Pair creation of bosons on an open ladder of three rungs

The a are boson annihilation operators. Enclose the lowest eigenvalue E₀ of
  (a) H = 11a₁†a₁ + 11a₂†a₂ + 11a₃†a₃ + 11a₄†a₄ + 11a₅†a₅ + 11a₆†a₆ + (3a₁a₂ + 3a₁a₃ + 3a₂a₄ + 3a₃a₄ + 3a₃a₅ + 3a₄a₆ + 3a₅a₆ + h.c.)
  (b) H = 4a₁†a₁ + 4a₂†a₂ + 8a₃†a₃ + 8a₄†a₄ + 5a₅†a₅ + 5a₆†a₆ + (2a₁a₂ + a₁a₃ + a₂a₄ + a₃a₄ + a₃a₅ + a₄a₆ + 2a₅a₆ + h.c.)
  (c) H = 12a₁†a₁ + 12a₂†a₂ + 8a₃†a₃ + 8a₄†a₄ + 12a₅†a₅ + 12a₆†a₆ + (2a₁a₂ + a₁a₃ + a₂a₄ + 4a₃a₄ + a₃a₅ + a₄a₆ + 2a₅a₆ + h.c.)

Bounds are rounded outwards (lower ones down, upper ones up). Percentages come from the rounded numbers as printed.

(a) Write |A|² for A†A, and share each pair term between the squares of its two sites:
  |6a₁ + a₂† + a₃†|² = 2 + 36a₁†a₁ + a₂†a₂ + a₃†a₃ + (6a₁a₂ + 6a₁a₃ + a₃†a₂ + h.c.)
  |a₁† + 6a₂ + a₄†|² = 2 + a₁†a₁ + 36a₂†a₂ + a₄†a₄ + (6a₁a₂ + a₄†a₁ + 6a₂a₄ + h.c.)
  |a₁† + 6a₃ + a₄† + a₅†|² = 3 + a₁†a₁ + 36a₃†a₃ + a₄†a₄ + a₅†a₅ + (6a₁a₃ + a₄†a₁ + a₅†a₁ + 6a₃a₄ + 6a₃a₅ + a₅†a₄ + h.c.)
  |a₂† + a₃† + 6a₄ + a₆†|² = 3 + a₂†a₂ + a₃†a₃ + 36a₄†a₄ + a₆†a₆ + (a₃†a₂ + 6a₂a₄ + a₆†a₂ + 6a₃a₄ + a₆†a₃ + 6a₄a₆ + h.c.)
  |3a₃† + 20a₅ + 3a₆†|² = 18 + 9a₃†a₃ + 400a₅†a₅ + 9a₆†a₆ + (60a₃a₅ + 9a₆†a₃ + 60a₅a₆ + h.c.)
  |3a₄† + 3a₅† + 20a₆|² = 18 + 9a₄†a₄ + 9a₅†a₅ + 400a₆†a₆ + (9a₅†a₄ + 60a₄a₆ + 60a₅a₆ + h.c.)
Subtracting these from H with weights 1/4, 1/4, 1/4, 1/4, 1/40, 1/40 leaves R, where
  40R = −136 + 60a₁†a₁ + 60a₂†a₂ + 51a₃†a₃ + 51a₄†a₄ + 21a₅†a₅ + 21a₆†a₆ − (20a₄†a₁ + 10a₅†a₁ + 20a₃†a₂ + 10a₆†a₂ + 19a₆†a₃ + 19a₅†a₄ + h.c.).
The quadratic part of 40R is (5/3)|6a₁ − 2a₄ − a₅|² + (1/174)|−67a₄ + 58a₅|² + (1075/58)|a₄|² + (5/3)|6a₂ − 2a₃ − a₆|² + (1/174)|−67a₃ + 58a₆|² + (1075/58)|a₃|², so E₀ ≥ −17/5 = −3.4.

For an upper bound, take (8 − a₁†a₂† − a₁†a₃† − a₂†a₄† − a₃†a₄† − a₃†a₅† − a₄†a₆† − a₅†a₆†)|0⟩. With amplitudes v₀ and vᵢⱼ, pair couplings g and frequencies ω, the energy is 2v₀Σ gᵢⱼvᵢⱼ + Σ (ωᵢ + ωⱼ)vᵢⱼ² over the squared norm. So ⟨H⟩ = [16·(−21) + 22 + 22 + 22 + 22 + 22 + 22 + 22]/71 = −182/71 ≤ −2.5633.

Hence −3.4 ≤ E₀ ≤ −2.5633, a gap of 33% of the trial energy's depth below the vacuum (at 0). Numerically (uncertified) E₀ ≈ −3.2083, so the upper bound has 77% of the slack.

(b) Take
  |6a₁ + 2a₂† + a₃†|² = 5 + 36a₁†a₁ + 4a₂†a₂ + a₃†a₃ + (12a₁a₂ + 6a₁a₃ + 2a₃†a₂ + h.c.)
  |2a₁† + 6a₂ + a₄†|² = 5 + 4a₁†a₁ + 36a₂†a₂ + a₄†a₄ + (12a₁a₂ + 2a₄†a₁ + 6a₂a₄ + h.c.)
  |a₁† + 14a₃ + a₄† + a₅†|² = 3 + a₁†a₁ + 196a₃†a₃ + a₄†a₄ + a₅†a₅ + (14a₁a₃ + a₄†a₁ + a₅†a₁ + 14a₃a₄ + 14a₃a₅ + a₅†a₄ + h.c.)
  |a₂† + a₃† + 14a₄ + a₆†|² = 3 + a₂†a₂ + a₃†a₃ + 196a₄†a₄ + a₆†a₆ + (a₃†a₂ + 14a₂a₄ + a₆†a₂ + 14a₃a₄ + a₆†a₃ + 14a₄a₆ + h.c.)
  |a₃† + 8a₅ + 2a₆†|² = 5 + a₃†a₃ + 64a₅†a₅ + 4a₆†a₆ + (8a₃a₅ + 2a₆†a₃ + 16a₅a₆ + h.c.)
  |a₄† + 2a₅† + 8a₆|² = 5 + a₄†a₄ + 4a₅†a₅ + 64a₆†a₆ + (2a₅†a₄ + 8a₄a₆ + 16a₅a₆ + h.c.)
Subtracting these from H with weights 1/12, 1/12, 1/28, 1/28, 1/16, 1/16 leaves R, where
  336R = −562 + 212a₁†a₁ + 212a₂†a₂ + 275a₃†a₃ + 275a₄†a₄ + 240a₅†a₅ + 240a₆†a₆ − (68a₄†a₁ + 12a₅†a₁ + 68a₃†a₂ + 12a₆†a₂ + 54a₆†a₃ + 54a₅†a₄ + h.c.).
Its quadratic part is diagonally dominant, hence nonnegative, so E₀ ≥ −281/168 ≥ −1.6727.

For an upper bound, take (15 − 3a₁†a₂† − a₁†a₃† − a₂†a₄† − a₃†a₄† − a₃†a₅† − a₄†a₆† − 3a₅†a₆†)|0⟩. So ⟨H⟩ = [30·(−17) + 8·9 + 12 + 12 + 16 + 13 + 13 + 10·9]/248 = −141/124 ≤ −1.1370.

Hence −1.6727 ≤ E₀ ≤ −1.1370, a gap of 47% of the trial energy's depth below the vacuum (at 0). Numerically E₀ ≈ −1.3928, so the lower bound has 52% of the slack.

(c) Take
  |22a₁ + 2a₂† + a₃†|² = 5 + 484a₁†a₁ + 4a₂†a₂ + a₃†a₃ + (44a₁a₂ + 22a₁a₃ + 2a₃†a₂ + h.c.)
  |2a₁† + 22a₂ + a₄†|² = 5 + 4a₁†a₁ + 484a₂†a₂ + a₄†a₄ + (44a₁a₂ + 2a₄†a₁ + 22a₂a₄ + h.c.)
  |a₁† + 14a₃ + 4a₄† + a₅†|² = 18 + a₁†a₁ + 196a₃†a₃ + 16a₄†a₄ + a₅†a₅ + (14a₁a₃ + 4a₄†a₁ + a₅†a₁ + 56a₃a₄ + 14a₃a₅ + 4a₅†a₄ + h.c.)
  |a₂† + 4a₃† + 14a₄ + a₆†|² = 18 + a₂†a₂ + 16a₃†a₃ + 196a₄†a₄ + a₆†a₆ + (4a₃†a₂ + 14a₂a₄ + a₆†a₂ + 56a₃a₄ + 4a₆†a₃ + 14a₄a₆ + h.c.)
  |a₃† + 22a₅ + 2a₆†|² = 5 + a₃†a₃ + 484a₅†a₅ + 4a₆†a₆ + (22a₃a₅ + 2a₆†a₃ + 44a₅a₆ + h.c.)
  |a₄† + 2a₅† + 22a₆|² = 5 + a₄†a₄ + 4a₅†a₅ + 484a₆†a₆ + (2a₅†a₄ + 22a₄a₆ + 44a₅a₆ + h.c.)
Subtracting these from H with weights 1/44, 1/44, 1/28, 1/28, 1/44, 1/44 leaves R, where
  308R = −536 + 269a₁†a₁ + 269a₂†a₂ + 118a₃†a₃ + 118a₄†a₄ + 269a₅†a₅ + 269a₆†a₆ − (58a₄†a₁ + 11a₅†a₁ + 58a₃†a₂ + 11a₆†a₂ + 58a₆†a₃ + 58a₅†a₄ + h.c.).
Its quadratic part is diagonally dominant, hence nonnegative, so E₀ ≥ −134/77 ≥ −1.7403.

For an upper bound, take (16 − a₁†a₂† − a₁†a₃† − a₂†a₄† − 4a₃†a₄† − a₃†a₅† − a₄†a₆† − a₅†a₆†)|0⟩. So ⟨H⟩ = [32·(−24) + 24 + 20 + 20 + 16·16 + 20 + 20 + 24]/278 = −192/139 ≤ −1.3812.

Hence −1.7403 ≤ E₀ ≤ −1.3812, a gap of 26% of the trial energy's depth below the vacuum (at 0). Numerically E₀ ≈ −1.6517, so the upper bound has 75% of the slack.